Conditions for an energy difference from 2-RDM bounds: 3 electrons in 5 orbitals of Al₃²⁺ as a straight chain with spacing 3.50 Å

Al₃²⁺, as a straight chain with spacing 3.50 Å. It lies along z. We keep 3 electrons in 5 localized ROHF/def2-SVP orbitals of the doublet, and freeze the other 34. Filled in the mean field: 1 = s(Al3). Half filled: 2 = px(Al2). Empty: 3 = py(Al3), 4 = px(Al3), 5 = pz(Al3).

H = Σ h_pq E_pq + ½ Σ (pq|rs)(E_pq E_rs − δ_qr E_ps), where E_pq = a_p†a_q + b_p†b_q, and a and b annihilate up and down electrons. Our bounds are for this finite model, defined by these rounded integrals, with h_pq = h_qp, (pq|rs) = (qp|rs) = (rs|pq) and all others zero. All energies are in millihartree.
h11 = −1251, h22 = −785, h33 = −979, h44 = −961, h55 = −977, h15 = 33, h24 = −61
(11|11) = 368, (11|22) = 150, (11|33) = 322, (11|44) = 313, (11|55) = 326, (22|22) = 268, (22|33) = 139, (22|44) = 150, (22|55) = 148, (33|33) = 314, (33|44) = 271, (33|55) = 281, (44|44) = 298, (44|55) = 275, (55|55) = 320
(12|12) = 4, (13|13) = 67, (14|14) = 64, (15|15) = 69, (23|23) = 1, (24|24) = 17, (25|25) = 3, (34|34) = 17, (35|35) = 18, (45|45) = 17
(11|15) = −9, (11|24) = 37, (22|15) = −25, (22|24) = −31, (33|15) = −2, (33|24) = 30, (44|15) = −2, (44|24) = 33, (55|15) = 7, (55|24) = 29
(12|14) = 14, (12|25) = −1, (12|45) = −2, (13|35) = 1, (14|25) = −3, (14|45) = 1, (15|24) = 1, (23|34) = 4, (25|45) = 3

Let Δ be the energy of the lowest triplet with 4 electrons less that of the lowest doublet with 3, which is the energy of attaching an electron within these orbitals. The difference of two lower bounds only estimates Δ. A rigorous window takes each lower bound against the other state's upper bound, so its width is the sum of the two gaps. Which conditions narrow it? The variational 2-RDM (two-electron reduced density matrix) lower bound, or bootstrap, is a semidefinite program. Its unknowns are the one- and two-body moments (expectation values), and it minimizes ⟨H⟩ under conditions that the true state meets. The moments that it finds, the minimizer, need not be those of any state. They can be taken real, and averaged over spin rotations and the changes of orbitals' signs that leave H unchanged. For an open shell, averaging over rotations makes the program smaller but the bound weaker. We start with the sum rules ⟨N⟩ = 3, ⟨E_pq N⟩ = 3⟨E_pq⟩ and ⟨S²⟩ = ¾ for the doublet, or ⟨N⟩ = 4, ⟨E_pq N⟩ = 4⟨E_pq⟩ and ⟨S²⟩ = 2 for the triplet, and with ⟨O†O⟩ ≥ 0 for every O that removes two electrons (the P condition), adds two (Q) or moves one (G). At each step we try further conditions, going on to larger ones, up to a limit, if none gains much. We shortlist them by their results, and from that list keep for both states the cheapest that narrows the window at least half as much as the best. Where a cost differs between the states we give the larger.

For orbital 1, say, α1 = a1†a1, β1 = b1†b1, α1′ = 1 − α1, n1 = E11, m1 = 2 − n1, q1 = n1 − 1, S1 is its spin, and z1, s1 and d1 project on zero, single and double occupation. Numbers are computed in floating point unless they are called proved. Proved bounds are rounded outwards. Unproved energies and gains can be off by 1 in their last digit, as we round them so that they add up. Working uses the printed numbers, an expectation value given without working uses the unrounded moments, and a 0 may be a small number rounded.

The upper bounds come from trial states. Their main configurations are given as the number of electrons in each orbital, with their weights rounded down.
With 3 electrons, the lowest doublet eigenvector is at −2648.077, with 21000 95.5%, 01200 1.5%, 01002 1.4%, 01020 1.3%, 02010 0.08%.
With 4 electrons, the lowest triplet eigenvector is at −2909.145, with 21100 94.7%, 01102 1.8%, 01120 1.8%, 20110 1.4%, 02110 0.13%, 11101 0.05%.
They put Δ at −261.068.

Step 1. P, Q and G leave gaps of 1.108 and 11.933. So the difference of the two lower bounds has an error of −10.825, and the window on Δ has width 13.041.

We look at the doublet. We show a few of the moments, rounded, in units of 10⁻⁴. We mostly pick ones that differ a lot from the trial state's, or that a test below depends on.
moment | meaning | trial state | minimizer
q2 | excess electrons in px(Al2) | 7 | −106
s2 | px(Al2) singly occupied | 9990 | 9890
z1 | s(Al3) empty | 442 | 473
S1·S2 | spin correlation of s(Al3) and px(Al2) | 0 | 104
S2·S5 | spin correlation of px(Al2) and pz(Al3) | −1 | −70
E31² | a pair from s(Al3) to py(Al3) | −2414 | −2594
E51² | a pair from s(Al3) to pz(Al3) | −2376 | −2531
Against the trial state, the minimizer changes the terms of H that move no electrons by +2.31. Among the others, it saves most on moving a pair from s(Al3) to py(Al3) (−1.20), then a pair from s(Al3) to pz(Al3) (−1.07), then a pair from s(Al3) to px(Al3) (−0.88).

To find the numbered tests, we scan thousands of simple inequalities at the minimizer, and pick a few that it breaks, favouring short ones with a large estimated gain.

(1) X = β1′ + β2 + α4 − α1′ − β4 takes integer values, so X(X − 1) ≥ 0.
⟨½X(X − 1)⟩ = ⟨α1′ + β4 − α1′β1′ − α1′β2 + β1′β2 − α1′α4 + β1′α4 + α1′β4 − β1′β4 + β2α4 − β2β4 − α4β4⟩ = 477 + 168 − 473 − 227 + 158 − 166 + 164 + 164 − 166 + 45 − 64 − 164 = −84, which is impossible. The trial state gives 5.

We look at the triplet.
moment | meaning | trial state | minimizer
q2 | excess electrons in px(Al2) | −136 | 1141
q3 | excess electrons in py(Al3) | 0 | −4403
s3 | py(Al3) singly occupied | 10000 | 5327
S1·S3 | spin correlation of s(Al3) and py(Al3) | 0 | 366
E31² | a pair from s(Al3) to py(Al3) | 0 | −2207
Against the trial state, the minimizer changes the terms of H that move no electrons by +15.80. Among the others, it saves most on moving a pair from s(Al3) to py(Al3) (−14.79), then a pair from s(Al3) to pz(Al3) (−6.98), then an electron from px(Al2) to px(Al3) (−5.88).

(2) The spin of py(Al3) can couple to s(Al3) only while that holds one electron, and S1·S3 is −¾ in a singlet and ¼ in a triplet. So S1·S3 ≤ ¼ s1.
⟨¼ s1 − S1·S3⟩ = ¼(124) − 366 = −335, which is impossible. The trial state gives 1.5.

(3) An orbital that is empty or doubly occupied acts as a spin ½ (Anderson's pseudospin), which adding a pair flips. W = ¼[(n1 − 1)(n2 − 1) + (E12² + E21²)] is a product of the pseudospins of s(Al3) and px(Al2). It is ¼ or −¾ if neither is singly occupied, and otherwise 0. So W ≤ ¼(1 − s2).
⟨¼(1 − s2) − W⟩ = ⟨¼ − ¼ q2 − ¼ s2 + ¼ m1q2 − ½ E21²⟩ = 2500 − ¼(1141) − ¼(8681) + ¼(−951) − ½(90) ≈ −238, which is impossible. The trial state gives 123. Mixing in 238/361 ≈ 66% of the trial state would repair it, so alone it can close at most that much of the gap.

Erdahl's T2 condition is ⟨O†O + OO†⟩ ≥ 0 for any sum O of products of a creator followed by two annihilators. The three-body terms cancel. T2′ extends T2 by letting each of its two squares add its own single annihilators, on any of the same orbitals, to O. Braces limit O to some orbitals. Three sets in braces give the orbitals for each of O's three factors. Doublet or quartet limits O to that spin. We can ask that a few orbitals have a positive reduced density matrix, with only the electron numbers and spins that the other orbitals can complete. Its higher moments are new unknowns, shared with any other condition on those orbitals.
A condition's cost is its number of Lagrange multipliers: one for an equation or inequality, and r(r + 1)/2 for each spin block with r rows, which makes 1000 for P, Q and G. Its gain is the rise in the bound when we add it and solve again.
To search for good orbitals for a type of condition, we estimate the gains of many choices for one state, solve with up to three of the most promising, and list the best for that state. Other candidates may just take the orbitals of a numbered test. In all we solve with 13 conditions, and list 9.
condition | cost | doublet's gain | triplet's gain | error | width
(2) alone | 1 | 0.000 | 2.419 | −8.406 | 10.622
(3) alone | 1 | 0.000 | 0.865 | −9.960 | 12.176
quartet T2 on {1,2} | 3 | 0.000 | 0.000 | −10.825 | 13.041
density matrix of {1,2} | 14 | 0.060 | 3.957 | −6.928 | 9.024
density matrix of {1,3} | 14 | 0.001 | 3.229 | −7.597 | 9.811
(3) for every choice of orbitals | 20 | 0.003 | 1.026 | −9.802 | 12.012
T2′ on {1}†{1}{3} | 22 | 0.000 | 2.215 | −8.610 | 10.826
(1) for every choice of orbitals | 30 | 0.113 | 0.028 | −10.910 | 12.900
doublet T2 on {1}†{1,2}{2,3,4} | 66 | 0.115 | 6.824 | −4.116 | 6.102
We keep the density matrix of {1,2}, and the gaps become 1.048 and 7.976.

Step 2. The triplet has the larger gap.
moment | meaning | trial state | minimizer
q3 | excess electrons in py(Al3) | 0 | −3541
s3 | py(Al3) singly occupied | 10000 | 6312
z1 | s(Al3) empty | 377 | 687
S1·S4 | spin correlation of s(Al3) and px(Al3) | 0 | 113
E31² | a pair from s(Al3) to py(Al3) | 0 | −1652

T1 is like T2, but for products of three annihilators. The negative eigenvalues of the whole T1 matrix, over spin orbitals, add up to −2472 in those units, with most weight on products of the orbitals 135 (18%), 134 (18%), 145 (12%) and 125 (10%). Those of T2 add up to −5866, led by 1†13 (14%), 1†14 (10%), 4†15 (9%) and 1†12 (8%).

(4) The spin of px(Al3) can couple to s(Al3) only while that holds one electron. So S1·S4 ≤ ¼ s1.
⟨¼ s1 − S1·S4⟩ = ¼(66) − 113 = −96.5, which is impossible. The trial state gives 2.

(5) W = S1·S2 − S1·S3 vanishes unless s(Al3) has an unpaired electron. If only orbital 2 has one too, W ≥ −¾, and if only 3 has, W ≥ −¼. If both have, W is 0 in the quartet and ±½√3 in the doublets. So, rounding down, W ≥ −⅞ s1.
⟨⅞ s1 + S1·S2 − S1·S3⟩ = ⅞(66) + 0 − 303 ≈ −245, which is impossible. The trial state gives 6.2.

We solve with 8 conditions, and list 6.
condition | cost | doublet's gain | triplet's gain | error | width
(4) alone | 1 | 0.000 | 0.474 | −6.454 | 8.550
quartet T2 on {1,2} | 3 | 0.000 | 0.000 | −6.928 | 9.024
doublet T2 on {1}†{1}{3,4} | 10 | 0.000 | 2.410 | −4.518 | 6.614
T2 on {1}†{1}{3,4} | 13 | 0.000 | 2.410 | −4.518 | 6.614
(5) for every choice of orbitals | 60 | 0.054 | 1.457 | −5.525 | 7.513
density matrix of {1,2,3} | 76 | 0.133 | 2.805 | −4.256 | 6.086
We keep doublet T2 on {1}†{1}{3,4}, and the gaps become 1.048 and 5.566.

Step 3. The triplet has the larger gap.
moment | meaning | trial state | minimizer
q3 | excess electrons in py(Al3) | 0 | −4882
s3 | py(Al3) singly occupied | 10000 | 4898
z1 | s(Al3) empty | 377 | 611
m1n5 | holes in s(Al3) times electrons in pz(Al3) | 743 | 1888
E31² | a pair from s(Al3) to py(Al3) | 0 | −2017

(6) X = β1′ + β5 − α1′ takes integer values, so X(X − 1) ≥ 0.
⟨½X(X − 1)⟩ = ⟨α1′ − α1′β1′ − α1′β5 + β1′β5⟩ = 679 − 611 − 533 + 411 = −54, which is impossible. The trial state gives 5.7.

(7) This tests the amplitude for moving a pair from py(Al3) to pz(Al3) with the T1 operators u = a1a5b5, v = a1a3b3 and w = a1a4b4, writing (u,v) for ⟨u†v + vu†⟩.
(u,u) = ⟨α1α5β5 + α1′α5′β5′⟩ = ⟨α1′ − α1′α5 − α1′β5 + α5β5⟩ = 679 − 411 − 533 + 234 = −31, which is already impossible
(v,v) = ⟨α1α3β3 + α1′α3′β3′⟩ = ⟨α1′ − α1′α3 − α1′β3 + α3β3⟩ = 679 − 205 − 239 + 110 = 345
(w,w) = ⟨α1α4β4 + α1′α4′β4′⟩ = ⟨α1′ − α1′α4 − α1′β4 + α4β4⟩ = 679 − 253 − 287 + 180 = 319
(u,v) = ⟨a5†b5†b3a3⟩ = 161
(u,w) = ⟨a5†b5†b4a4⟩ = 160
(v,w) = ⟨a4†b4†b3a3⟩ = 111
For O = 4u − v − w, (O,O) = 16(−31) + 345 + 319 − 8(161) − 8(160) + 2(111) = −2178, which is impossible. The trial state gives 1831. So alone it can close at most 2178/4009 ≈ 54% of the gap.

We solve with 13 conditions, and list 7.
condition | cost | doublet's gain | triplet's gain | error | width
(7) alone | 1 | 0.000 | 0.389 | −4.129 | 6.225
quartet T2 on {1,2} | 3 | 0.000 | 0.000 | −4.518 | 6.614
(6) for every choice of orbitals | 20 | 0.050 | 0.263 | −4.305 | 6.301
(7) for every choice of orbitals | 60 | 0.000 | 0.417 | −4.101 | 6.197
density matrix of {1,3,5} | 76 | 0.051 | 2.113 | −2.456 | 4.450
doublet T2 on {1}†{1,2,5}{1,4,5} | 105 | 0.094 | 2.352 | −2.260 | 4.168
T2′ on {1}†{1}{1,2,4,5} | 126 | 0.062 | 2.095 | −2.485 | 4.457
We keep the density matrix of {1,3,5}, and the gaps become 0.997 and 3.453.

Step 4. The triplet has the larger gap.
moment | meaning | trial state | minimizer
q3 | excess electrons in py(Al3) | 0 | −5160
s3 | py(Al3) singly occupied | 10000 | 4524
m1n5 | holes in s(Al3) times electrons in pz(Al3) | 743 | 1275
n4n5 | electrons in px(Al3) times electrons in pz(Al3) | 6 | 452
E31² | a pair from s(Al3) to py(Al3) | 0 | −1802

(8) W = ¼[(n4 − 1)(n5 − 1) + (E45² + E54²)] is a product of the pseudospins of px(Al3) and pz(Al3). It is ¼ or −¾ if neither is singly occupied, and otherwise 0. So W ≤ ¼(1 − s4).
⟨¼(1 − s4) − W⟩ = ⟨¼ n5 + ½ d4 − ¼ n4n5 − ½ E54²⟩ = ¼(663) + ½(94) − ¼(452) − ½(267) ≈ −34, which is impossible. The trial state gives 1.4.

(9) This tests the amplitude for moving an electron from px(Al2) to px(Al3) with the T1 operators u = a1b2a5, v = a1b4a5 and w = b1a4a5.
(u,u) = ⟨α1β2α5 + α1′β2′α5′⟩ = ⟨α1′ − α1′β2 − α1′α5 + β2α5⟩ = 547 − 286 − 320 + 134 = 75
(v,v) = ⟨α1β4α5 + α1′β4′α5′⟩ = ⟨α1′ − α1′β4 − α1′α5 + β4α5⟩ = 547 − 213 − 320 + 91 = 105
(w,w) = ⟨β1α4α5 + β1′α4′α5′⟩ = ⟨β1′ − β1′α4 − β1′α5 + α4α5⟩ = 547 − 213 − 318 + 135 = 151
(u,v) = ⟨−b4†b2α1′ + b4†b2α5⟩ = −147 + 9 = −138
(u,w) = ⟨−a4†b1†b2a1⟩ = 137
(v,w) = ⟨−a1†b4†b1a4⟩ = 13
For O = u + v − w, (O,O) = 75 + 105 + 151 + 2(−138) − 2(137) − 2(13) = −245, which is impossible. The trial state gives 58.

We solve with 10 conditions, and list 8.
condition | cost | doublet's gain | triplet's gain | error | width
(8) alone | 1 | 0.000 | 0.024 | −2.432 | 4.426
(9) with any coefficients | 6 | 0.000 | 0.337 | −2.119 | 4.113
doublet T2 on {1}†{1}{2,4} | 10 | 0.065 | 0.904 | −1.617 | 3.481
T2 on {1}†{1}{2,4} | 13 | 0.066 | 0.904 | −1.618 | 3.480
(8) for every choice of orbitals | 20 | 0.000 | 0.024 | −2.432 | 4.426
T2′ on {1}†{1}{2,4} | 58 | 0.066 | 0.904 | −1.618 | 3.480
T1 on {1,2,4,5} | 220 | 0.000 | 1.044 | −1.412 | 3.406
density matrices of {1,2,4}, {1,3,4} and {1,4,5} | 228 | 0.965 | 2.620 | −0.801 | 0.865
We keep the density matrices of {1,2,4}, {1,3,4} and {1,4,5}, and the gaps become 0.032 and 0.833.

For comparison, P, Q and G would leave 0.482 and 6.701 with all of T1 at a cost of 875, or 0.000 and 1.904 with all of T2′ at a cost of 10455.

For the member of the multiplet with Sz = S, which S₊ annihilates, instead of the average over rotations, P, Q and G alone would cost 2795 and leave an energy gap of 0.003 for the doublet and 0.000 for the triplet.

For the conditions that we kept, the Lagrange multipliers write H as a constant plus terms with nonnegative expectation values (a sum-of-squares certificate, too long to print). Rounding them and the trial states, checking in exact arithmetic and rounding the result outwards proves −2648.109 ≤ E(doublet) ≤ −2648.077 and −2909.978 ≤ E(triplet) ≤ −2909.144.
So −261.901 ≤ Δ ≤ −261.035.